Certified correlations of a spin-½ Heisenberg strip with four sites, one triangle, one square and one pendant spin per cell

Each cell n ∈ ℤ has spins aₙ, bₙ, cₙ and dₙ of length ½ (ħ = 1), and

H = Σₙ [aₙ·bₙ + aₙ·cₙ + bₙ·cₙ + 0.5 (aₙ·aₙ₊₁ + bₙ·bₙ₊₁ + cₙ·dₙ)].

Bound the mean of O = cₙ·dₙ, averaged over n, in every ground state, and then other correlations.

Bounds, including those on probabilities, are rounded outwards (lower ones down, upper ones up). Widths and probabilities come from the printed bounds.

The spectrum of O runs from −0.75 to 0.25. A matrix-product state of bond dimension χ = 48 has energy at most U = −1.2821 per cell. A ground state of H is a trial state for H + tΣₙO, so if that operator's energy is at least L(t), then t⟨O⟩ ≥ L(t) − U.

For t = −0.5, that operator is the sum of the translates of

K = a₁·b₁ + a₁·c₁ + b₁·c₁ + 0.5 a₁·a₂ + 0.5 b₁·b₂.

The cluster also holds d₁, which this operator leaves free but the sectors count. The sectors of K begin at −1.26604 for total spin 0, −1.26604 for 1, −0.791 for 2 and 1 for 3. The lowest is a root of 8λ³ + 12λ² − 3. So ⟨O⟩ ≤ (−1.267 + 1.2821)/(−0.5) ≤ −0.030.

Averaged over translations, any state's density matrix on the consecutive sites a₁, b₁, c₁, d₁, a₂, b₂, c₂, d₂, a₃, b₃, c₃ (written a₁…c₃) has equal marginals on its first and last seven spins. Minimizing the energy over all such matrices, at round values of t picked with hindsight from the optimization below, gives:

t | L(t) | ⟨O⟩
−0.5 | −1.080 | ≤ −0.404
−0.2 | −1.1842 | ≤ −0.489
−0.1 | −1.2500 | ≤ −0.321
2 | −2.781 | ≥ −0.750
5 | −5.021 | ≥ −0.748
10 | −8.766 | ≥ −0.749

With t optimized for each side, and shown rounded, the interval closes as follows. Each row rests on separate certificates, which are not printed. At infinite t, H drops out, which leaves a bound on O alone, such as an end of its spectrum. Widths are fractions of the operator's spectral range.

best cluster tried of each length, by L(0) | L(0) | best t (lower, upper) | ⟨O⟩ | width | time
a₁…b₂ | −1.527 | ∞, −0.50 | −0.75 to −0.032 | 72% | 0.05 s
a₁…c₂ | −1.470 | ∞, −0.477 | −0.75 to −0.032 | 72% | 0.06 s
a₁…d₂ | −1.470 | ∞, −0.477 | −0.75 to −0.032 | 72% | 0.09 s
b₁…b₃ | −1.372 | 6.9, −0.3676 | −0.749 to −0.221 | 53% | 0.2 s
a₁…b₃ | −1.319 | 4.2, −0.2816 | −0.748 to −0.498 | 25% | 0.5 s
a₁…c₃ | −1.319 | 4.2, −0.2777 | −0.748 to −0.513 | 24% | 2 s

Without any U, a₁…c₃ allows −0.75 to 0.25; with U = −0.74999 (χ = 1), −0.75 to 0.25; with U = −1.139 (χ = 2), −0.75 to −0.125; with U = −1.208 (χ = 4), −0.75 to −0.290; with U = −1.2769 (χ = 8), −0.749 to −0.494.

The same method bounds other means. The last two columns, from the density matrix that gives L(0) and from the trial state, are uncertified.

operator | spectral range | proved on a₁…c₃ | width | at L(0) | trial state
aₙ·bₙ | 1 | −0.634 to −0.141 | 49% | −0.440 | −0.477
aₙ·cₙ | 1 | −0.360 to 0.107 | 47% | −0.097 | −0.088
aₙ·aₙ₊₁ | 1 | −0.440 to −0.202 | 24% | −0.338 | −0.281
cₙ·dₙ | 1 | −0.748 to −0.513 | 24% | −0.692 | −0.696
dₙ·aₙ₊₁ | 1 | −0.219 to 0.111 | 33% | −0.040 | −0.033
bₙ·dₙ | 1 | −0.141 to 0.213 | 35% | 0.068 | 0.061
cₙ·aₙ₊₁ | 1 | −0.122 to 0.152 | 27% | 0.031 | 0.025
bₙ·aₙ₊₁ | 1 | 0.040 to 0.245 | 21% | 0.207 | 0.173
dₙ·cₙ₊₁ | 1 | −0.136 to 0.185 | 32% | 0.044 | 0.035

These averages over n have consequences. The spins cₙ and dₙ are entangled for at least some n, as −0.513 < −0.25, the limit for separable states, and form a singlet with mean probability 76.3 to 99.8%. The signs of ⟨aₙ·cₙ⟩, ⟨dₙ·aₙ₊₁⟩, ⟨bₙ·dₙ⟩, ⟨cₙ·aₙ₊₁⟩ and ⟨dₙ·cₙ₊₁⟩ stay open.